Ising model on the AlB₂-type lattice, with J₁, J₂, J₃, J₃′, J₄ and J₄′

The infinite AlB₂-type lattice consists of the integer points (x, y, z) with z even and x − y divisible by 3 (type A), or z odd and x − y not divisible by 3 (type B), with metric R² = 2x² + 2xy + 2y² + z². Each site has a spin σ = ±1, and H = Σ J σᵢσⱼ, counting each pair once, with couplings labelled by symmetry class.

class | R² | example | pairs per site
1 | 2 | (1,0,1) to (0,1,1), B–B | 1
2 | 3 | (0,0,0) to (1,0,1), A–B | 4
3 | 4 | (1,0,−1) to (1,0,1), B–B | 2/3
3′ | 4 | (0,0,0) to (0,0,2), A–A | 1/3
4 | 6 | (0,1,−1) to (1,0,1), B–B, Δz = ±2 | 2
4′ | 6 | (2,0,1) to (0,1,1), B–B, Δz = 0 | 2

Bound the ground-state energy per site, E₀, for (J₁, J₂, J₃, J₃′, J₄, J₄′) = (−3, 3, 2, 2, 2, 1), (−10, 4, 1, 10, −2, 8), (6, 4, 2, −3, −1, 1) and (5, 4, 1, −3, −2, 3).

With spatial averages C = ⟨σᵢσⱼ⟩, the energy per site is E = J₁C₁ + 4J₂C₂ + (2/3)J₃C₃ + (1/3)J₃′C₃′ + 2J₄C₄ + 2J₄′C₄′. An inequality that holds in every state of a small cluster can be averaged over all the cluster's symmetry images. That makes it a linear constraint on these moments in any configuration, periodic or not. Below, a, b, c, … are the values on a cluster's sites, in order, and brackets give the classes of their pairs. Each step adds a constraint that the last optimum violates, and minimizes E again. The steps were picked from a wider search, with the final certificate known.

For (−3, 3, 2, 2, 2, 1), E = −3C₁ + 12C₂ + (4/3)C₃ + (2/3)C₃′ + 4C₄ + 2C₄′. Term by term, E ≥ −23 at the moments (C₁, C₂, C₃, C₃′, C₄, C₄′) = (1, −1, −1, −1, −1, −1).
On the right triangle a (0,1,−1), b (0,0,0), c (1,0,1) [ab, bc in class 2; ac in 4], ⟨(a+b+c)²⟩ = 3 + 4C₂ + 2C₄ ≥ 1, as the sum is odd, so L₁ = 1 + 2C₂ + C₄ ≥ 0. It was −2 at the last optimum; now linear programming gives E ≥ −15 at (1, −1, −1, −1, 1, −1).
On the triangle a (1,0,1), b (2,0,1), c (0,1,1) [ab, ac in 1; bc in 4′], (b+c−a)² ≥ 1 gives L₂ = 1 − 2C₁ + C₄′ ≥ 0. It was −2; now E ≥ −12 at (0, −1, −1, −1, 1, −1).
On (1,0,−1), (0,0,0), (1,0,1) [ab, bc in 2; ac in 3], (a+b+c)² ≥ 1 gives L₃ = 1 + 2C₂ + C₃ ≥ 0. It was −2; now E ≥ −28/3 at (0, −1, 1, −1, 1, −1).
On (0,0,0), (1,0,1), (0,0,2) [ab, bc in 2; ac in 3′], (a+b+c)² ≥ 1 gives L₄ = 1 + 2C₂ + C₃′ ≥ 0. It was −2; now E ≥ −8 at (0, −1, 1, 1, 1, −1).
On (2,0,1), (0,1,1), (1,2,1) [all pairs in class 4′], (a+b+c)² ≥ 1 gives L₅ = 1 + 3C₄′ ≥ 0. It was −2; now E ≥ −23/3 at (1/3, −1, 1, 1, 1, −1/3).
On a (0,0,0), b (1,−1,1), c (−1,0,1), d (0,1,1), e (0,0,2) [ab, ac, ad, be, ce, de in 2; ae in 3′; bc, bd, cd in 4′], ⟨(a+b+c+d+e)²⟩ = 5 + 12C₂ + 2C₃′ + 6C₄′ ≥ 1, so L₆ = 2 + 6C₂ + C₃′ + 3C₄′ ≥ 0. It was −4, but (1/3, 0, −1, −1, −1, −1/3) still reaches −23/3.
On a (1,0,−1), b (1,−1,1), c (1,0,1), d (2,0,1), e (0,1,1) [bc, cd, ce in 1; ac in 3; ab, ad, ae in 4; bd, be, de in 4′], ⟨(a+b−c+d+e)²⟩ = 5 − 6C₁ − 2C₃ + 6C₄ + 6C₄′ ≥ 1, so L₇ = 2 − 3C₁ − C₃ + 3C₄ + 3C₄′ ≥ 0. It was −2; now E ≥ −67/9 at (5/9, −1/3, −1/3, −1/3, −1/3, 1/9).
The certificate is E + 67/9 = (11/3)L₁ + (4/3)L₂ + (13/9)L₃ + (5/9)L₄ + (1/9)L₆ + (1/9)L₇, in which no term is negative. From above, a search of periodic cells suggests σ = −1 only where x + y + 2z ≡ 0, 1, 2 mod 6 (18-site cell). Per cell 4 of 18, 48 of 72, 8 of 12, 4 of 6, 24 of 36 and 16 of 36 pairs are antiparallel, which matches the optimum, so E₀ = −67/9.
Relative to the ordering energy (a uniformly random configuration’s energy minus this one’s), 67/9, the gap went 209%, 101%, 61%, 25%, 7.5%, 3.0%, 3.0%, 0, and dropping one constraint reopens it to 75% (L₁), 12% (L₂), 30% (L₃), 6.0% (L₄), 3.0% (L₆) or 3.0% (L₇). For general couplings the multipliers are (6J₂ − J₁ − 2J₃ − J₃′ − 4J₄′)/3 on L₁, (6J₂ − 4J₁ − 2J₃ − J₃′ − 6J₄ − 4J₄′)/6 on L₂, (J₁ − 6J₂ + 8J₃ + J₃′ + 6J₄ + 4J₄′)/9 on L₃, (2J₃ + 7J₃′ + 6J₄ − 2J₁ − 6J₂ − 8J₄′)/18 on L₄, (2J₁ + 6J₂ − 2J₃ − J₃′ − 6J₄ + 8J₄′)/18 on L₆ and (J₁ − 6J₂ + 2J₃ + J₃′ + 6J₄ + 4J₄′)/9 on L₇. Varying J₃′ alone, the proof holds for 1 ≤ J₃′ ≤ 4. Below 1 the structure is beaten by σ = −1 on type A and σ = +1 on type B, with moments (1, −1, 1, 1, 1, 1). Above 4 it is beaten by σ = −1 only where z ≡ 0, 3 mod 4 (6-site cell), with moments (1, 0, −1, −1, −1, 1).

For (−10, 4, 1, 10, −2, 8), E = −10C₁ + 16C₂ + (2/3)C₃ + (10/3)C₃′ − 4C₄ + 16C₄′. With L₁ to L₇, E ≥ −50/3 at (1/3, 0, −1, −1, 1, −1/3).
On (1,0,−1), (2,0,1), (0,1,1) [ab, ac in 4; bc in 4′], (b+c−a)² ≥ 1 gives L₈ = 1 − 2C₄ + C₄′ ≥ 0. It was −4/3; now E ≥ −14 at (1/3, 0, −1, −1, 1/3, −1/3).
On the sites of L₇, ⟨(b+d+e−a−c)²⟩ = 5 − 6C₁ + 2C₃ − 6C₄ + 6C₄′ ≥ 1, so L₉ = 2 − 3C₁ + C₃ − 3C₄ + 3C₄′ ≥ 0. It was −2; now E ≥ −38/3 at (1/3, 0, 1, −1, 1/3, −1/3).
The certificate is E + 38/3 = 2L₂ + (8/3)L₆ + (1/3)L₇ + (5/3)L₉ + (2/3)(1 − C₃) + (2/3)(1 + C₃′). Take σ = −1 only at (0,0,0), (0,1,1), (0,2,1), (0,3,2), (0,1,3), (0,2,3), with periods (1,1,0), (0,0,4), (3,−3,0) (12-site cell). Per cell 4 of 12, 24 of 48, 0 of 8, 4 of 4, 8 of 24 and 16 of 24 pairs are antiparallel, which matches the optimum, so E₀ = −38/3.
Relative to the ordering energy, 38/3, the gap went 32%, 11%, 0, and dropping one constraint reopens it to 5.3% (L₂), 49% (L₆) or 11% (L₉). Dropping just L₇ costs nothing. The simpler choice of σ = −1 only where 2x − 2y + 3z ≡ 0, 1, 11 mod 12 (6-site cell) has moments (1/3, 0, −1, −1, −1/3, −1/3), so the certificate's nonzero term is 1 − C₃ = 2, and it lies (2/3)·2 = 4/3 above the lower bound.

For (6, 4, 2, −3, −1, 1), E = 6C₁ + 16C₂ + (4/3)C₃ − C₃′ − 2C₄ + 2C₄′. With L₁ to L₉, E ≥ −65/3 at (−1, −1, 1, 1, 1, 1).
On (0,0,0), (1,0,1), (0,1,1) [bc in 1; ab, ac in 2], (a+b+c)² ≥ 1 gives L₁₀ = 1 + C₁ + 2C₂ ≥ 0. It was −2; now E ≥ −91/9 at (−1/3, −1/3, −1/3, 1, 1/3, −1/3).
On the sites of L₇, ⟨(b+c+d+e−a)²⟩ = 5 + 6C₁ − 2C₃ − 6C₄ + 6C₄′ ≥ 1, so L₁₁ = 2 + 3C₁ − C₃ − 3C₄ + 3C₄′ ≥ 0. It was −2/3; now E ≥ −211/21 at (−1/7, −3/7, −1/7, 1, 3/7, −1/7).
On a (1,0,−1), b (0,0,0), c (1,1,0), d (−1,2,0), e (1,0,1) [ab, ac, be, ce in 2; ae in 3; bc, bd, cd in a further class 4″, with R² = 6; ad, de in a further class 6, with R² = 9], ⟨(a+b+c−d+e)²⟩ = 5 + 8C₂ + 2C₃ − 2C₄″ − 4C₆ ≥ 1, so 2 + 4C₂ + C₃ − C₄″ − 2C₆ ≥ 0. On a (1,0,−1), b (0,0,0), c (1,1,0), d (1,−1,1), e (1,0,1), f (2,0,1), g (0,1,1) [de, ef, eg in 1; ab, ac, bd, be, bg, ce, cf, cg in 2; ae in 3; ad, af, ag in 4; df, dg, fg in 4′; bc in 4″; bf, cd in 6], ⟨(b+c+d+e+f+g−a)²⟩ = 7 + 6C₁ + 8C₂ − 2C₃ − 6C₄ + 6C₄′ + 2C₄″ + 4C₆ ≥ 1, so 3 + 3C₁ + 4C₂ − C₃ − 3C₄ + 3C₄′ + C₄″ + 2C₆ ≥ 0. Adding these two cancels C₄″ and C₆ and leaves L₁₂ = 5 + 3C₁ + 8C₂ − 3C₄ + 3C₄′ ≥ 0. It was −4/7; now E ≥ −29/3 at (−1/3, −1/3, −1/3, 1, 5/9, 1/9).
The certificate is E + 29/3 = (4/3)L₃ + 4L₁₀ + (2/3)L₁₂ + (1 − C₃′). Take σ = −1 on type A and σ = +1 on type B. Per cell 0 of 3, 12 of 12, 0 of 2, 0 of 1, 0 of 6 and 0 of 6 pairs are antiparallel, and the moments are (1, −1, 1, 1, 1, 1), so E₀ = −29/3.
Relative to the ordering energy, 29/3, the gap went 124%, 4.6%, 3.9%, 0, and dropping one constraint reopens it to 14% (L₃), 47% (L₁₀) or 3.9% (L₁₂).

For (5, 4, 1, −3, −2, 3), E = 5C₁ + 16C₂ + (2/3)C₃ − C₃′ − 4C₄ + 6C₄′. With L₁ to L₁₂, E ≥ −32/3 at (−1/3, −1/3, −1/3, 1, 1/9, −1/3).
On a (1,0,−1), b (2,0,−1), c (0,0,0), d (1,−1,1), e (1,0,1), f (2,0,1), g (0,1,1) [ab, de, ef, eg in 1; ac, cd, ce, cg in 2; ae, bf in 3; ad, af, ag, be in 4; df, dg, fg in 4′; bc, cf in 6; bd, bg in a further class 7, with R² = 10], ⟨(c+d+e+f+g−a−b)²⟩ = 7 + 8C₁ + 4C₂ − 4C₃ − 8C₄ + 6C₄′ − 4C₇ ≥ 1, so 3 + 4C₁ + 2C₂ − 2C₃ − 4C₄ + 3C₄′ − 2C₇ ≥ 0. On a (2,0,−1), b (0,1,−1), c (1,2,−1), d (1,1,0), e (2,0,1), f (0,1,1), g (1,2,1) [ad, bd, cd, de, df, dg in 2; ae, bf, cg in 3; ab, ac, bc, ef, eg, fg in 4′; af, ag, be, bg, ce, cf in 7], ⟨(a+b+c+3d+e+f+g)²⟩ = 15 + 36C₂ + 6C₃ + 12C₄′ + 12C₇ ≥ 1, so 7 + 18C₂ + 3C₃ + 6C₄′ + 6C₇ ≥ 0. Adding these two with weights 3 and 1 cancels C₇ and leaves L₁₃ = 16 + 12C₁ + 24C₂ − 3C₃ − 12C₄ + 15C₄′ ≥ 0. It was −4/3; now E ≥ −31/3 at (0, −1/2, 0, 1, 1/3, 0).
The certificate is E + 31/3 = (17/12)L₃ + (5/12)L₆ + L₁₀ + (1/3)L₁₂ + (1/4)L₁₃ + (17/12)(1 − C₃′). Take σ = −1 only at (1,0,1), (2,0,1), (0,1,1), (0,2,1), (1,0,3), (0,1,3), with periods (1,1,2), (1,1,−2), (−3,3,2) (12-site cell). Per cell 6 of 12, 36 of 48, 4 of 8, 0 of 4, 8 of 24 and 12 of 24 pairs are antiparallel, which matches the optimum, so E₀ = −31/3.
Relative to the ordering energy, 31/3, the gap went 3.2%, 0, and dropping one constraint reopens it to 7.5% (L₃), 3.2% (L₆), 3.2% (L₁₀), 1.1% (L₁₂) or 3.2% (L₁₃). As C₄′ = (3/4)L₃ + (1/12)L₆ − L₁₂ + (1/4)L₁₃ + (1/12)(1 − C₃′), any configuration within ε of E₀ has −3ε ≤ C₄′ ≤ ε.

The searches whose results were kept took 0.2 s, with candidate clusters and inequalities already listed.